Bound states of a waveguide junction with four leads

· · · · · · A ·
· · · ↑ · B C ·
↑ · D E F G H I
J K L · ↓ · M ·
· N · · · · O →

A to O are unit squares. Each arrow continues its row or column to infinity. With hard walls, bound the eigenvalues λₙ of −∇² below the continuum.

Bounds are rounded outwards (lower ones down, upper ones up). Gaps and binding energies come from the printed numbers.

The leads are 1 wide, so the continuum's edge is π² = 9.869604. Cutting off the leads and separating these pieces, with Neumann conditions on all sides that aren't entirely wall, can only lower any level that lies below the edge:

piece | size | hard on | levels/π²
A | 1×1 | left, right, top | too high: 1 + (1/2)² = 5/4
BC | 2×1 | left, right | (1/2)² + 0 = 1/4; too high: 1 + 0 = 1
DEFGH | 5×1 | left | (1/10)² + 0 = 1/100; (3/10)² + 0 = 9/100; (1/2)² + 0 = 1/4; (7/10)² + 0 = 49/100; (9/10)² + 0 = 81/100; too high: (1/10)² + 1 = 101/100
I | 1×1 | right, bottom, top | too high: (1/2)² + 1 = 5/4
JKL | 3×1 | left, right | (1/3)² + 0 = 1/9; (2/3)² + 0 = 4/9; too high: 1 + 0 = 1
M | 1×1 | left, right | too high: 1 + 0 = 1
N | 1×1 | left, right, bottom | too high: 1 + (1/2)² = 5/4
O | 1×1 | left, bottom | (1/2)² + (1/2)² = 1/2; too high: (1/2)² + (3/2)² = 5/2

With nine values below 1, at most nine levels lie there. Hard walls around BCGH (2×2, with 1/2) prove at least one.

Cut each lead off. A hard wall at the cut raises the levels. A Robin wall with the coefficient κ = √(t − ε), where t is that lead's threshold, can only lower any level that lies below the energy ε. With ε at the edge, finite elements (Lehmann–Goerisch from below, Ritz from above) bracket the count:

lead kept, in widths | Robin levels ≥ | hard levels ≤ | count | time
0 | 3.978, 5.529, 7.003, 7.607, 8.062, 8.793, 9.329, 10.18 | 4.027, 7.614, 8.348, 9.207, 9.468, 11.48 | 5 to 7 | 0.7 s
1/2 | 4.009, 6.767, 7.386, 8.162, 8.482, 9.157, 9.530, 10.17 | 4.013, 7.224, 7.634, 8.330, 8.890, 10.04 | 5 to 7 | 0.8 s
3/2 | 4.011, 6.985, 7.471, 8.249, 8.626, 9.346, 9.615, 10.09 | 4.012, 7.003, 7.483, 8.264, 8.671, 9.533, 9.771, 10.44 | 7 | 1.0 s

Putting ε at each level gives the lower bounds below, and trial tails that decay at the rate κ give the upper ones. Binding is the edge minus the upper bound.

n | κ | lower | upper | binding/edge | gap/binding
1 | 2.42 | 4.01140 | 4.01144 | 59.4% | 0.00068%
2 | 1.695 | 6.99378 | 6.99410 | 29.1% | 0.011%
3 | 1.546 | 7.47636 | 7.47696 | 24.2% | 0.025%
4 | 1.269 | 8.25630 | 8.25662 | 16.3% | 0.020%
5 | 1.105 | 8.64721 | 8.64776 | 12.4% | 0.045%
6 | 0.6706 | 9.41955 | 9.41964 | 4.56% | 0.020%
7 | 0.4449 | 9.67144 | 9.67155 | 2.01% | 0.056%

So exactly seven levels lie below the edge. The maps give the trial probabilities in percent (uncertified), with the sign of ψ, or ± where both signs matter.

n = 1, with under 1% in the leads:
 ·  ·  ·  ·  ·  ·  1  ·
 ·  ·  ·  ·  · 18 22  ·
 ·  · <1 <1  1 23 33  1
<1 <1 <1  ·  ·  ·  1  ·
 · <1  ·  ·  ·  · <1  ·

n = 2, with 11% in the leads:
  ·   ·   ·   ·   ·   ·  <1   ·
  ·   ·   ·   ·   ·  <1  −1   ·
  ·   · +11 +33 +25  +3  −2  <1
 +1  +6  +6   ·   ·   ·  <1   ·
  ·  +1   ·   ·   ·   ·  <1   ·

n = 3, with 5% in the leads:
  ·   ·   ·   ·   ·   ·  <1   ·
  ·   ·   ·   ·   ·  <1  +1   ·
  ·   ·  +2  −3 −10  −2  +1  <1
+13 +42 +13   ·   ·   ·  <1   ·
  ·  +8   ·   ·   ·   ·  <1   ·

n = 4, with 4% in the leads (rounding makes the sum 99%):
  ·   ·   ·   ·   ·   ·  −1   ·
  ·   ·   ·   ·   · −11  ±4   ·
  ·   ·  +4  +7  −3  −8 +31  +6
 −2  −2  <1   ·   ·   · +12   ·
  ·  <1   ·   ·   ·   ·  +4   ·

n = 5, with 12% in the leads:
  ·   ·   ·   ·   ·   ·  −3   ·
  ·   ·   ·   ·   ·  −4 −15   ·
  ·   · −11 −10 +15  +7  +5  +1
 +4  +3  −3   ·   ·   ·  +4   ·
  ·  +1   ·   ·   ·   ·  +2   ·

n = 6, with 36% in the leads:
  ·   ·   ·   ·   ·   ·  +1   ·
  ·   ·   ·   ·   ·  +2  +2   ·
  ·   ·  <1  <1  <1  <1  −6  −2
 <1  <1  <1   ·   ·   · +10   ·
  ·  <1   ·   ·   ·   · +41   ·

n = 7, with 32% in the leads:
  ·   ·   ·   ·   ·   ·  +2   ·
  ·   ·   ·   ·   ·  ±1  +7   ·
  ·   ·  −7  +5  ±2  −8  ±1  <1
+16  ±4 −15   ·   ·   ·  <1   ·
  ·  <1   ·   ·   ·   ·  <1   ·